Counting the bound states of the well 1/(r(1 + r⁴))

In the continuum in three dimensions, H = −∇² + V(r) (ħ = 1, mass ½), with V(r) = −200/(r(1 + r⁴)). For E = 0, −100 and −300, limit the number N(ℓ) of levels below E with angular momentum ℓ, and the total Σ(2ℓ + 1)N(ℓ).

Limits and their constants are rounded outwards to the digits shown (lower ones down, upper ones up), before being turned into whole counts. The tables' limits and the percentages come from the printed numbers.

In t = ln r, N(ℓ) counts the levels of −d²/dt² − q below −λ², where λ = ℓ + ½ and q = r²(E − V). At E = 0, q = 200r/(1 + r⁴), which peaks at r ≈ 0.76. As q ≤ 113.98 ≤ 11.5², only ℓ ≤ 10 can count (Hardy). Each nodal interval needs its own share of ∫q₊^p dt, where q₊ = max(q, 0) (Bargmann for p = 1, otherwise Glaser–Martin–Grosse–Thirring):
∫q₊ dt ≈ 222.14, times 1/2, gives N ≤ 111.1/λ
∫q₊² dt = 5000π ≈ 15708, times 3/16, gives N ≤ 2946/λ³
∫q₊⁴ dt = 400000000/3 ≈ 1.3333×10⁸, times 945/8192, gives N ≤ 15390000/λ⁷
∫√q₊ dt ≈ 35.623, times 2/π, gives N ≤ 22.68, as V is monotonic (Calogero–Cohn)
Solvable wells in t, with y ∝ r^b, give both limits. Morse's c + A(2y − y²) has ⌈(√A − √(λ² − c))/|b| − ½⌉ levels. Pöschl and Teller's c + Ay/(1 + y)² has ⌈(√(A + b²/4) − 2√(λ² − c))/b − ½⌉ levels. A negative count means none. Interval arithmetic proves:
(a) Aimed at ℓ = 7, y = (r/0.76)^(2/3) allows q ≥ −132.95 + 240(2y − y²), so N ≥ ⌈22.737 − 3√(λ² + 132.95)/2⌉.
(b) Aimed at ℓ = 0, y = r/0.89 allows q ≥ 84(2y − y²), so N ≥ ⌈8.665 − λ⌉.
(c) Aimed at ℓ = 7, y = (r/0.7)³ allows q ≤ 36.8 + 336y/(1 + y)², so N ≤ ⌈5.631 − 2√(λ² − 36.8)/3⌉ for λ² > 36.8.
(d) Aimed at ℓ = 0, y = (r/0.59)^(5/4) allows q ≤ 0.04 + 480y/(1 + y)², so N ≤ ⌈17.035 − 8√(λ² − 0.04)/5⌉.
The table has the three integral limits that depend on λ, which are to be rounded down, and the lettered ones, which are to be rounded up. Then come the range that all the limits prove, Calogero and Cohn's included, and the true N from a validated node count.
ℓ | p=1 | p=2 | p=4 | (a) | (b) | (c) | (d) | proved | N
0 | 222.2 | 23600 | 1970000000 | 5.42 | 8.16 | none | 16.31 | 9–17 | 11
1 | 74.1 | 873 | 901000 | 5.29 | 7.16 | none | 14.66 | 8–15 | 9
2 | 44.5 | 189 | 25300 | 5.03 | 6.16 | none | 13.05 | 7–14 | 8
3 | 31.8 | 68.8 | 2400 | 4.66 | 5.16 | none | 11.45 | 6–12 | 7
4 | 24.7 | 32.4 | 412 | 4.17 | 4.16 | none | 9.85 | 5–10 | 6
5 | 20.2 | 17.8 | 102 | 3.57 | 3.16 | none | 8.25 | 4–9 | 5
6 | 17.1 | 10.8 | 31.4 | 2.88 | 2.16 | 4.08 | 6.64 | 3–5 | 4
7 | 14.9 | 6.99 | 11.6 | 2.10 | 1.16 | 2.70 | 5.04 | 3 | 3
8 | 13.1 | 4.80 | 4.81 | 1.24 | 0.16 | 1.67 | 3.44 | 2 | 2
9 | 11.7 | 3.44 | 2.21 | 0.32 | −0.84 | 0.76 | 1.84 | 1 | 1
10 | 10.6 | 2.55 | 1.10 | −0.66 | −1.84 | −0.08 | 0.24 | 0 | 0
The total, 386, is bracketed by 9 + 24 + 35 + 42 + 45 + 44 + 39 + 45 + 34 + 19 = 336 and 17 + 45 + 70 + 84 + 90 + 99 + 65 + 45 + 34 + 19 = 568. For ℓ ≤ 10, Bargmann alone allows 2388, and all the integrals 1084. Numerically, as λ rises from ½, N drops at λ ≈ 0.65, 1.43, 2.24, 3.07, 3.94, 4.85, 5.79, 6.79, 7.83, 8.93 and 10.09. These have Σλ ≈ 55.61 and Σλ³ ≈ 2945, which are 50% and 99.97% of their Lieb–Thirring limits, 111.1 and 2946.

At E = −100, q = 100r(2/(1 + r⁴) − r), which peaks at r ≈ 0.57 and vanishes at 1.00. As q ≤ 70.63 ≤ 8.5², only ℓ ≤ 7 can count. The integrals are about 123.39, 5604.1, 1.8645×10⁷ and 23.982, so N ≤ 61.70/λ, 1051/λ³, 2151000/λ⁷ and 15.27.
(a) Aimed at ℓ = 5, y = (r/0.57)^(5/4) allows q ≥ −2.46 + 72(2y − y²), so N ≥ ⌈6.288 − 4√(λ² + 2.46)/5⌉.
(b) Aimed at ℓ = 0, y = r/0.45 allows q ≥ −0.04 + 46(2y − y²), so N ≥ ⌈6.282 − √(λ² + 0.04)⌉.
(c) Aimed at ℓ = 5, y = (r/0.48)³ allows q ≤ 21.69 + 232y/(1 + y)², so N ≤ ⌈4.602 − 2√(λ² − 21.69)/3⌉ for λ² > 21.69.
(d) Aimed at ℓ = 0, y = r/1.1 allows q ≤ 110(2y − y²), so N ≤ ⌈9.989 − λ⌉.
ℓ | p=1 | p=2 | p=4 | (a) | (b) | (c) | (d) | proved | N
0 | 123.4 | 8410 | 276000000 | 4.97 | 5.74 | none | 9.49 | 6–10 | 7
1 | 41.2 | 312 | 126000 | 4.55 | 4.76 | none | 8.49 | 5–9 | 6
2 | 24.7 | 67.3 | 3530 | 3.92 | 3.77 | none | 7.49 | 4–8 | 5
3 | 17.7 | 24.6 | 335 | 3.21 | 2.77 | none | 6.49 | 4–7 | 4
4 | 13.8 | 11.6 | 57.6 | 2.47 | 1.77 | none | 5.49 | 3–6 | 3
5 | 11.3 | 6.32 | 14.2 | 1.71 | 0.77 | 2.66 | 4.49 | 2–3 | 2
6 | 9.50 | 3.83 | 4.39 | 0.93 | −0.23 | 1.58 | 3.49 | 1–2 | 2
7 | 8.23 | 2.50 | 1.62 | 0.15 | −1.23 | 0.69 | 2.49 | 1 | 1
The total, 168, is bracketed by 6 + 15 + 20 + 28 + 27 + 22 + 13 + 15 = 146 and 10 + 27 + 40 + 49 + 54 + 33 + 26 + 15 = 254.

At E = −300, q = 200r/(1 + r⁴) − 300r², which peaks at r ≈ 0.32 and vanishes at 0.593. As q ≤ 32.62 ≤ 6.5², only ℓ ≤ 5 can count. The integrals are about 63.105, 1362.2, 988730 and 17.508, so N ≤ 31.56/λ, 255.5/λ³, 114100/λ⁷ and 11.15.
(a) Aimed at ℓ = 4, y = r/0.29 allows q ≥ −8.3 + 40(2y − y²), so N ≥ ⌈5.824 − √(λ² + 8.3)⌉.
(b) Aimed at ℓ = 0, y = r/0.25 allows q ≥ −0.49 + 27(2y − y²), so N ≥ ⌈4.696 − √(λ² + 0.49)⌉.
(c) Aimed at ℓ = 4, y = r/0.32 allows q ≤ 2.64 + 30(2y − y²), so N ≤ ⌈4.978 − √(λ² − 2.64)⌉ for λ² > 2.64.
(d) Aimed at ℓ = 0, y = r/0.34 allows q ≤ 34(2y − y²), so N ≤ ⌈5.331 − λ⌉.
ℓ | p=1 | p=2 | p=4 | (a) | (b) | (c) | (d) | proved | N
0 | 63.2 | 2050 | 14700000 | 2.89 | 3.83 | none | 4.84 | 4–5 | 5
1 | 21.1 | 75.8 | 6680 | 2.57 | 3.04 | none | 3.84 | 4 | 4
2 | 12.7 | 16.4 | 187 | 2.009 | 2.09 | 3.08 | 2.84 | 3 | 3
3 | 9.02 | 5.96 | 17.8 | 1.29 | 1.12 | 1.88 | 1.84 | 2 | 2
4 | 7.02 | 2.81 | 3.06 | 0.48 | 0.14 | 0.79 | 0.84 | 1 | 1
5 | 5.74 | 1.54 | 0.75 | −0.39 | −0.85 | −0.27 | −0.16 | 0 | 0
The total, 55, is bracketed by 4 + 12 + 15 + 14 + 9 = 54 and 5 + 12 + 15 + 14 + 9 = 55.